Counting the levels of an attractive power law

In the continuum in three dimensions, H = −∇² + V(r) (ħ = 1, mass ½), with V(r) = −1/r^(1/4). For E = −0.37, −0.4 and −0.45, limit the number N(ℓ) of levels below E with angular momentum ℓ, and the total Σ(2ℓ + 1)N(ℓ).

Limits and their constants are rounded outwards to the digits shown (lower ones down, upper ones up), before being turned into whole counts. The tables' limits and the percentages come from the printed numbers.

In t = ln r, N(ℓ) counts the levels of −d²/dt² − q below −λ², where λ = ℓ + ½ and q = r²(E − V). At E = −0.37, q = r^(7/4) − 0.37r², which peaks at r ≈ 31 and vanishes at 53.4. As q ≤ 51.71 ≤ 7.5², only ℓ ≤ 6 can count (Hardy). Each nodal interval needs its own share of ∫q₊^p dt, where q₊ = max(q, 0) (Bargmann for p = 1, otherwise Glaser–Martin–Grosse–Thirring):
∫q₊ dt ≈ 75.242, times 1/2, gives N ≤ 37.63/λ
∫q₊² dt ≈ 2642.0, times 3/16, gives N ≤ 495.4/λ³
∫q₊⁴ dt ≈ 4891400, times 945/8192, gives N ≤ 564300/λ⁷
∫√q₊ dt ≈ 15.932, times 2/π, gives N ≤ 10.15, as V is monotonic (Calogero–Cohn)
Solvable wells in t, with y ∝ r^b, give both limits. Morse's c + A(2y − y²) has ⌈(√A − √(λ² − c))/|b| − ½⌉ levels. Pöschl and Teller's c + Ay/(1 + y)² has ⌈(√(A + b²/4) − 2√(λ² − c))/b − ½⌉ levels. A negative count means none. Interval arithmetic proves:
(a) Aimed at ℓ = 4, y = (r/31)^(5/4) allows q ≥ −5.73 + 57(2y − y²), so N ≥ ⌈5.539 − 4√(λ² + 5.73)/5⌉.
(b) Aimed at ℓ = 0, y = (r/31)^(3/2) allows q ≥ −0.01 + 51(2y − y²), so N ≥ ⌈4.260 − 2√(λ² + 0.01)/3⌉.
(c) Aimed at ℓ = 4, y = (r/28)³ allows q ≤ 12.47 + 172y/(1 + y)², so N ≤ ⌈3.901 − 2√(λ² − 12.47)/3⌉ for λ² > 12.47.
(d) Aimed at ℓ = 0, y = r/29 allows q ≤ 53(2y − y²), so N ≤ ⌈6.781 − λ⌉.
The table has the three integral limits that depend on λ, which are to be rounded down, and the lettered ones, which are to be rounded up. Then come the range that all the limits prove, Calogero and Cohn's included, and the true N from a validated node count.
ℓ | p=1 | p=2 | p=4 | (a) | (b) | (c) | (d) | proved | N
0 | 75.3 | 3970 | 72300000 | 3.58 | 3.92 | none | 6.29 | 4–7 | 5
1 | 25.1 | 147 | 33100 | 3.27 | 3.25 | none | 5.29 | 4–6 | 4
2 | 15.1 | 31.8 | 925 | 2.77 | 2.59 | none | 4.29 | 3–5 | 3
3 | 10.8 | 11.6 | 87.8 | 2.14 | 1.92 | none | 3.29 | 3–4 | 3
4 | 8.37 | 5.44 | 15.2 | 1.46 | 1.25 | 2.05 | 2.29 | 2–3 | 2
5 | 6.85 | 2.98 | 3.71 | 0.74 | 0.59 | 1.09 | 1.29 | 1–2 | 1
6 | 5.79 | 1.81 | 1.16 | −0.01 | −0.08 | 0.27 | 0.29 | 0–1 | 1
The total, 95, is bracketed by 4 + 12 + 15 + 21 + 18 + 11 = 81 and 7 + 18 + 25 + 28 + 27 + 22 + 13 = 140. For ℓ ≤ 6, Bargmann alone allows 498, and all the integrals 240. Numerically, as λ rises from ½, N drops at λ ≈ 0.91, 2.39, 3.81, 5.18 and 6.53. These have Σλ ≈ 18.82 and Σλ³ ≈ 487.1, which are 50% and 98% of their Lieb–Thirring limits, 37.63 and 495.4.

At E = −0.4, q = r^(7/4) − 0.4r², which peaks at r ≈ 23 and vanishes at 39.1. As q ≤ 29.97 ≤ 5.5², only ℓ ≤ 4 can count. The integrals are about 43.597, 886.97, 551320 and 12.127, so N ≤ 21.80/λ, 166.4/λ³, 63600/λ⁷ and 7.73.
(a) Aimed at ℓ = 3, y = (r/23)^(5/4) allows q ≥ −4.19 + 34(2y − y²), so N ≥ ⌈4.164 − 4√(λ² + 4.19)/5⌉.
(b) Aimed at ℓ = 0, y = (r/23)^(3/2) allows q ≥ −0.05 + 30(2y − y²), so N ≥ ⌈3.151 − 2√(λ² + 0.05)/3⌉.
(c) Aimed at ℓ = 3, y = (r/20)³ allows q ≤ 6.37 + 108y/(1 + y)², so N ≤ ⌈3.000 − 2√(λ² − 6.37)/3⌉ for λ² > 6.37.
(d) Aimed at ℓ = 0, y = r/23 allows q ≤ 30(2y − y²), so N ≤ ⌈4.978 − λ⌉.
ℓ | p=1 | p=2 | p=4 | (a) | (b) | (c) | (d) | proved | N
0 | 43.6 | 1340 | 8150000 | 2.47 | 2.78 | none | 4.48 | 3–5 | 4
1 | 14.6 | 49.4 | 3730 | 2.13 | 2.13 | none | 3.48 | 3–4 | 3
2 | 8.72 | 10.7 | 105 | 1.57 | 1.47 | none | 2.48 | 2–3 | 2
3 | 6.23 | 3.89 | 9.89 | 0.92 | 0.81 | 1.39 | 1.48 | 1–2 | 1
4 | 4.85 | 1.83 | 1.71 | 0.20 | 0.14 | 0.52 | 0.48 | 1 | 1
The total, 39, is bracketed by 3 + 9 + 10 + 7 + 9 = 38 and 5 + 12 + 15 + 14 + 9 = 55.

At E = −0.45, q = r^(7/4) − 0.45r², which peaks at r ≈ 14 and vanishes at 24.4. As q ≤ 13.14 ≤ 4.5², only ℓ ≤ 3 can count. The integrals are about 19.115, 170.52, 20377 and 8.0302, so N ≤ 9.558/λ, 31.98/λ³, 2351/λ⁷ and 5.12.
(a) Aimed at ℓ = 2, y = (r/14)^(5/4) allows q ≥ −1.23 + 14(2y − y²), so N ≥ ⌈2.493 − 4√(λ² + 1.23)/5⌉.
(b) Aimed at ℓ = 0, y = (r/14)^(3/2) allows q ≥ −0.01 + 13(2y − y²), so N ≥ ⌈1.903 − 2√(λ² + 0.01)/3⌉.
(c) Aimed at ℓ = 2, y = (r/13)³ allows q ≤ 3.75 + 40y/(1 + y)², so N ≤ ⌈5/3 − 2√(λ² − 3.75)/3⌉ for λ² > 3.75.
(d) Aimed at ℓ = 0, y = r/13 allows q ≤ 14(2y − y²), so N ≤ ⌈3.242 − λ⌉.
ℓ | p=1 | p=2 | p=4 | (a) | (b) | (c) | (d) | proved | N
0 | 19.2 | 256 | 301000 | 1.51 | 1.56 | none | 2.75 | 2–3 | 2
1 | 6.38 | 9.48 | 138 | 1.0006 | 0.90 | none | 1.75 | 2 | 2
2 | 3.83 | 2.05 | 3.86 | 0.30 | 0.23 | 0.62 | 0.75 | 1 | 1
3 | 2.74 | 0.75 | 0.37 | −0.45 | −0.44 | −0.27 | −0.25 | 0 | 0
The total, 13, is bracketed by 2 + 6 + 5 = 13 and 3 + 6 + 5 = 14.